Contact wells on a line

(a) A particle on the line has H = −d²/dx² − Σgᵢδ(x − xᵢ) (ħ²/2m = 1), with g = (3, 3/2, 1) at the points 0, 2, 3. Enclose the lowest energy E₀.
(b) As in (a), with g = (3, 3, 1).

Bounds are rounded outwards (lower ones down, upper ones up). Gaps and percentages come from the rounded numbers as printed.

(a) At fixed values v on the wells, the least ∫(ψ′² + κ²ψ²) is κv·Mv. A stretch of length L adds coth κL to M's diagonal at both ends and −1/sinh κL between them, and a half-line adds 1. So E₀ ≥ −κ² exactly when κM − diag g ≥ 0, and as no off-diagonal entry is positive it is enough that κ(Mv)ᵢ ≥ gᵢvᵢ for one positive v. Rational e^κ makes M rational.

κ = ln 5 gives (coth, 1/sinh) = (13/12, 5/12) for L = 1 and (313/312, 25/312) for L = 2. With v = (1, 1, 1),
  (25/13) ln 5 ≥ 3, as (Mv)₁ = 625/312 − 25/312 = 25/13
  (62/39) ln 5 ≥ 3/2, as (Mv)₂ = −25/312 + 217/104 − 5/12 = 62/39
  (5/3) ln 5 ≥ 1, as (Mv)₃ = −5/12 + 25/12 = 5/3
so E₀ ≥ −ln²5 > −2.60.

κ = ln 4 gives (coth, 1/sinh) = (17/15, 8/15) for L = 1 and (257/255, 32/255) for L = 2. Then v = (1, 0, 0) has Mv = (512/255, −32/255, 0), and κv·Mv = (512/255) ln 4 < 3 = Σgv². So E₀ ≤ −ln²4 < −1.92.

So −2.60 ≤ E₀ ≤ −1.92, a gap of 30% of |E₀|. Numerically (uncertified) E₀ ≈ −2.262. On the same scale the lower bound misses it by 15%, and the upper by 15%.

(b) κ = ln 7 gives (coth, 1/sinh) = (25/24, 7/24) for L = 1 and (1201/1200, 49/1200) for L = 2. With v = (1, 1, 1),
  (49/25) ln 7 ≥ 3, as (Mv)₁ = 2401/1200 − 49/1200 = 49/25
  (171/100) ln 7 ≥ 3, as (Mv)₂ = −49/1200 + 817/400 − 7/24 = 171/100
  (7/4) ln 7 ≥ 1, as (Mv)₃ = −7/24 + 49/24 = 7/4
so E₀ ≥ −ln²7 > −3.787.

κ = ln 5 gives (coth, 1/sinh) = (13/12, 5/12) for L = 1 and (313/312, 25/312) for L = 2. With v = (2, 3, 1),
  (1175/312) ln 5 ≥ 6, as (Mv)₁ = 625/156 − 25/104 = 1175/312
  (591/104) ln 5 ≥ 9, as (Mv)₂ = −25/156 + 651/104 − 5/12 = 591/104
  (5/6) ln 5 ≥ 1, as (Mv)₃ = −5/4 + 25/12 = 5/6
so E₀ ≥ −ln²5 > −2.591.

κ = ln(9/2) gives (coth, 1/sinh) = (85/77, 36/77) for L = 1 and (6577/6545, 648/6545) for L = 2. Then v = (1, 1, 0) has Mv = (162/85, 13154/6545, −36/77), and κv·Mv = (162/85 + 13154/6545) ln(9/2) < 3 + 3 = Σgv². So E₀ ≤ −ln²(9/2) < −2.262.

So −2.591 ≤ E₀ ≤ −2.262, a gap of 13% of |E₀|. Numerically (uncertified) E₀ ≈ −2.4999. On the same scale the lower bounds −3.787 and −2.591 miss it by 51% and 3.6%, and the upper by 9.5%.